A one-dimensional atom A₂B₂C with contact forces

The real line holds two bosons A of mass 2 and charge −1, two bosons B of mass 1 and charge −1 and a fixed centre C of charge 6. H = Σpᵢ²/2mᵢ + Σgᵢⱼδ(xᵢ − xⱼ) over ten pairs (ħ = 1), with the charges' products g(AA) = 1, g(AB) = 1, g(AC) = −6, g(BB) = 1 and g(BC) = −6. Is A₂B₂C stable, and where is the bottom E of its spectrum?

Decimal bounds, including those on the margin of stability, are rounded outwards (lower ones down, upper ones up). Percentages come from the printed bounds.

A pair of reduced mass μ has the cusp exp(−κ|x|), with κ = −μg: κ(AA) = −1 × 1 = −1, κ(AB) = −1 × 2/3 = −2/3, κ(AC) = 6 × 2 = 12, κ(BB) = −1 × 1/2 = −1/2 and κ(BC) = 6 × 1 = 6. So AC is bound at −½ × 12 × 6 = −36 and BC is bound at −½ × 6 × 6 = −18.

Share each particle's kinetic energy equally among its attractive pairs (one for A, one for B), which then have reduced masses μ(AC) = 2 and μ(BC) = 1. Dropping the AA, AB and BB repulsion leaves E ≥ −Σμg²/2 = −108.

Barta: E is at least the least Hψ/ψ of any positive ψ. The product ψ of the ten cusps cancels every δ, and decays in each gap at the rate a = Σκ of the pairs spanning it. With vᵢ = −∂ᵢ ln ψ/mᵢ, the 16 orderings up to reflection have
ordering | a | v | Hψ/ψ = −Σ½mv² | probability, rounded to sum to 1
AABBC | 29/3, 64/3, 169/6, 36 | −29/6, −35/6, −41/6, −47/6, 0 | −1337/12 | 0.0051
AABCB | 29/3, 64/3, 169/6, 25/6 | −29/6, −35/6, −41/6, 0, 25/6 | −1073/12 | 0.0442
AACBB | 29/3, 64/3, 28/3, 25/6 | −29/6, −35/6, 0, 31/6, 25/6 | −953/12 | 0.1333
ABABC | 29/3, 91/6, 169/6, 36 | −29/6, −11/2, −13/2, −47/6, 0 | −1337/12 | 0.0072
ABACB | 29/3, 91/6, 169/6, 25/6 | −29/6, −11/2, −13/2, 0, 25/6 | −1073/12 | 0.0621
ABBAC | 29/3, 91/6, 65/3, 36 | −29/6, −11/2, −13/2, −43/6, 0 | −3995/36 | 0.0093
ABBCA | 29/3, 91/6, 65/3, 29/3 | −29/6, −11/2, −13/2, 0, 29/6 | −2987/36 | 0.0348
ABCAB | 29/3, 91/6, 91/6, 25/6 | −29/6, −11/2, 0, 11/2, 25/6 | −929/12 | 0.1154
ABCBA | 29/3, 91/6, 91/6, 29/3 | −29/6, −11/2, 0, 11/2, 29/6 | −2771/36 | 0.0249
ACABB | 29/3, 65/3, 28/3, 25/6 | −29/6, 0, 37/6, 31/6, 25/6 | −1001/12 | 0.1313
ACBAB | 29/3, 65/3, 91/6, 25/6 | −29/6, 0, 13/2, 11/2, 25/6 | −1001/12 | 0.0808
BAABC | 25/6, 91/6, 169/6, 36 | −25/6, −11/2, −13/2, −47/6, 0 | −4027/36 | 0.0167
BAACB | 25/6, 91/6, 169/6, 25/6 | −25/6, −11/2, −13/2, 0, 25/6 | −3235/36 | 0.1441
BABAC | 25/6, 91/6, 65/3, 36 | −25/6, −11/2, −13/2, −43/6, 0 | −1337/12 | 0.0217
BACAB | 25/6, 91/6, 91/6, 25/6 | −25/6, −11/2, 0, 11/2, 25/6 | −2803/36 | 0.1339
BBAAC | 25/6, 28/3, 65/3, 36 | −25/6, −31/6, −37/6, −43/6, 0 | −1337/12 | 0.0352
The least value, in BAABC, proves E ≥ −4027/36 ≥ −111.8612. The probabilities go as 1/Πa, halved for ABCBA and BACAB with no separate mirror image, and averaging with their unrounded values gives E ≤ −85.5093.

The v need not be a gradient. Squaring ∂ᵢ + mᵢvᵢ proves E ≥ −max Σ½mv² whenever the separation speeds of two neighbours, before and after their exchange, add up to at least −2g: −2 for AA, −2 for AB, 12 for AC, −2 for BB and 12 for BC. The centre C keeps v = 0. The optimum rounds to this, with v reversed and negated in mirror images.
ordering | v | Σ½mv²
AABBC | −4.03, −5.03, −6.16, −7.16, 0 | 86.1474
AABCB | −4.58, −5.58, −6.68, 0, 4.84 | 86.1368
AACBB | −5.07, −6.07, 0, 5.32, 4.32 | 86.0322
ABABC | −4.06, −4.82, −5.69, −7.14, 0 | 85.9657
ABACB | −4.61, −5.33, −6.23, 0, 4.86 | 86.07925
ABBAC | −4.1, −4.83, −5.83, −6.38, 0 | 86.1733
ABBCA | −4.6, −5.25, −6.25, 0, 5.62 | 86.0569
ABCAB | −5.13, −5.79, 0, 5.77, 4.38 | 85.96405
ABCBA | −5.14, −5.75, 0, 5.75, 5.14 | 85.9017
ACABB | −5.6, 0, 5.93, 4.89, 3.89 | 86.047
ACBAB | −5.61, 0, 6.21, 5.25, 3.9 | 85.92165
BAABC | −3.47, −4.71, −5.71, −7.12, 0 | 86.15585
BAACB | −3.96, −5.24, −6.24, 0, 4.88 | 86.1432
BABAC | −3.48, −4.75, −5.8, −6.39, 0 | 86.2698
BACAB | −4.42, −5.76, 0, 5.76, 4.42 | 85.8916
BBAAC | −3.45, −4.45, −5.4, −6.4, 0 | 85.9725
In BAACB, for instance, BA has −1.28 − 0.72 = −2 with ABACB, AA has 2 × (−1) = −2, AC has 6.24 + 5.76 = 12 with BACAB and CB has 4.88 + 7.12 = 12 with BAABC. Hence E ≥ −86.2698.

For an upper bound, let the rate in a gap depend freely on the two groups that it separates: a = 10.1 for A–AB₂C, 4.3 for B–A₂BC, 34.7 for C–A₂B₂, 21.7 for A₂–B₂C, 15.5 for AB–ABC, 21.5 for AC–AB₂, 9.5 for B₂–A₂C and 27.9 for BC–A₂B.
ordering | probability, rounded to sum to 1 | v | Σ½mv² | contacts Σga
AABBC | 0.0055 | −5.05, −5.8, −6.2, −6.8, 0 | 101.5 | 10.1 + 21.7 + 27.9 − 208.2 = −148.5
AABCB | 0.0444 | −5.05, −5.8, −6.2, 0, 4.3 | 87.61 | 10.1 + 21.7 − 167.4 − 25.8 = −161.4
AACBB | 0.1304 | −5.05, −5.8, 0, 5.2, 4.3 | 81.91 | 10.1 − 130.2 − 57 + 4.3 = −172.8
ABABC | 0.0077 | −5.05, −5.4, −6.2, −6.8, 0 | 101.6 | 10.1 + 15.5 + 27.9 − 208.2 = −154.7
ABACB | 0.0622 | −5.05, −5.4, −6.2, 0, 4.3 | 87.77 | 10.1 + 15.5 − 167.4 − 25.8 = −167.6
ABBAC | 0.0100 | −5.05, −5.4, −6, −6.6, 0 | 101.6 | 10.1 + 15.5 + 21.5 − 208.2 = −161.1
ABBCA | 0.0344 | −5.05, −5.4, −6, 0, 5.05 | 83.59 | 10.1 + 15.5 − 129 − 60.6 = −164
ABCAB | 0.1119 | −5.05, −5.4, 0, 5.6, 4.3 | 80.69 | 10.1 − 93 − 93 + 4.3 = −171.6
ABCBA | 0.0238 | −5.05, −5.4, 0, 5.4, 5.05 | 80.17 | 10.1 − 93 − 93 + 10.1 = −165.8
ACABB | 0.1317 | −5.05, 0, 6, 5.2, 4.3 | 84.27 | −60.6 − 129 + 9.5 + 4.3 = −175.8
ACBAB | 0.0807 | −5.05, 0, 6, 5.6, 4.3 | 84.11 | −60.6 − 129 + 15.5 + 4.3 = −169.8
BAABC | 0.0181 | −4.3, −5.6, −6.2, −6.8, 0 | 102.2 | 4.3 + 15.5 + 27.9 − 208.2 = −160.5
BAACB | 0.1460 | −4.3, −5.6, −6.2, 0, 4.3 | 88.29 | 4.3 + 15.5 − 167.4 − 25.8 = −173.4
BABAC | 0.0235 | −4.3, −5.6, −6, −6.6, 0 | 102.2 | 4.3 + 15.5 + 21.5 − 208.2 = −166.9
BACAB | 0.1314 | −4.3, −5.6, 0, 5.6, 4.3 | 81.21 | 4.3 − 93 − 93 + 4.3 = −177.4
BBAAC | 0.0383 | −4.3, −5.2, −6, −6.6, 0 | 102.3 | 4.3 + 9.5 + 21.5 − 208.2 = −172.9
The unrounded entries give E ≤ −85.6497, and sums of 3, 8 and 24 such functions, with identical particles told apart and then symmetrized, give −85.7057, −85.7615 and −85.7978 (2.8 s).

Against E ≤ −85.7978, relative gaps are 26% for shared kinetic energy, 30% for Barta and 0.27% for the unrounded v, whose bound is −86.0312 (30 ms). Dropping the AA repulsion lowers that to −91.384. Dropping the AB repulsion lowers that to −99.543. Dropping the BB repulsion lowers that to −88.267. Uncertified, the optimum's multipliers (and the trial state) give probability 0.144 (0.145) to BAACB, 0.134 (0.134) to ACABB and 0.124 (0.128) to AACBB, the trial state's three likeliest orderings, while ⟨δ⟩ is 4.97 (5.10) for AA, 2.97 (3.05) for AB, 11.11 (11.12) for AC, 2.05 (2.12) for BB and 4.81 (4.81) for BC.

The same bound on the fragments gives thresholds of at least −77.2900 for B + A₂BC, at least −66.3753 for B₂ + A₂C, at least −62.0233 for A + AB₂C, at least −50.2594 for AB + ABC, −36 for AC + AB₂, at least −33.1877 for A₂ + B₂C, −18 for BC + A₂B and 0 for C + A₂B₂. So A₂B₂C is stable, by at least 8.5078, or about 9.9% of |E|.